Quantum bond vibrations in the anion of cyclobutadiene, C₄H₄⁻

In a Su–Schrieffer–Heeger model without Coulomb terms, 5 π electrons in all, each of spin ½, move on 4 carbon atoms, bonded along 1–2–3–4–1. The one-electron matrix h has −t on each of the 4 bonds, and each t is the coordinate of its own untruncated oscillator, with the potential (t − 1)²/κ and the quantum ω. In units of an unstrained bond's hopping, κ = 0.6 and ω = 0.1. Enclose the ground energy E, counted from the free oscillators' zero-point energy.

Bounds, which may include a small safety margin, are rounded outwards (lower ones down, upper ones up), and both terms of a bond's energy are rounded so as to lower it. The tables' gaps come from the printed numbers.

At t = 1, det(x + h) = x²(x − 2)(x + 2). The occupied Hückel levels are −2.000, 0, 0, the last singly, which give −4.000. A Lewis structure that doubles 1–4, at t = 1.6, gives E ≤ −1·2.6 = −2.6.

At any geometry the electrons' energy is at least −tr|X| + μ, with X = h − μ, and tr|X| ≤ tr(A + XA⁻¹X)/2 for every matrix A > 0. That is quadratic in the t's, so H lies above a set of softened harmonic oscillators. For μ = 0 and a diagonal A, each atom adds −A/2. A bond gains −ct², with c the mean of 1/A on its two atoms, and its ground energy is −c/(1 − κc) + (ω/2)(√(1 − κc) − 1).
A = 2, as in McClelland's bound, gives E ≥ −4·1 − 4(0.7143 + 0.0082) = −6.89.

From above, relaxing the bonds to t = 1 + κp, with p the bond order, moves the levels to −2.60, −0.30, 0.30, at an elastic cost of 0.750. From the unrounded levels, that determinant gives E ≤ −4.749, and mixing in states with one phonon and one electron–hole pair gives E ≤ −4.760 (20 ms). The tables give upper minus lower bound relative to the upper bound's gain over Hückel, here 0.760. The choice A = |X|, with μ at the Fermi level, makes the inequality exact at one geometry, but here μ lies on the half-filled level, so |X| is singular. The first row is worked above, and the last bound is a separate certificate with a full matrix A.
A | E ≥ | gap
a number | −6.89 | 280%
optimized (90 ms) | −5.143 | 50%

The optimized A leaves frequencies of 0.06, 0.62, 0.62, 0.88 times ω. Against the determinant it loses 0.394, 77% of that in the potential's minimum and 23% in zero-point energy, while the phonon admixture gains 0.011. Uncertified:
bonds | relaxed t | mean t in the lower bound
1–2, 3–4 | 1.45 | 1.30
1–4, 2–3 | 1.15 | 1.30

one change | range of relaxed t | E ≥, optimized A | E ≤ | gap
ω = 0.03 | as above | −5.079 | −4.753 | 43%
ω = 0.3 | as above | −5.317 | −4.779 | 69%
ω = 0.5 | as above | −5.473 | −4.795 | 85%
ω = 1 | as above | −5.800 | −4.828 | 117%
κ = 0.1 | 1.03 to 1.08 | −4.246 | −4.127 | 94%
κ = 0.2 | 1.05 to 1.15 | −4.430 | −4.254 | 69%
κ = 0.3 | 1.08 to 1.23 | −4.610 | −4.381 | 60%
κ = 1.2 | 1.30 to 1.90 | −6.205 | −5.517 | 45%
κ = 1.5 | 1.38 to 2.13 | −6.735 | −5.894 | 44%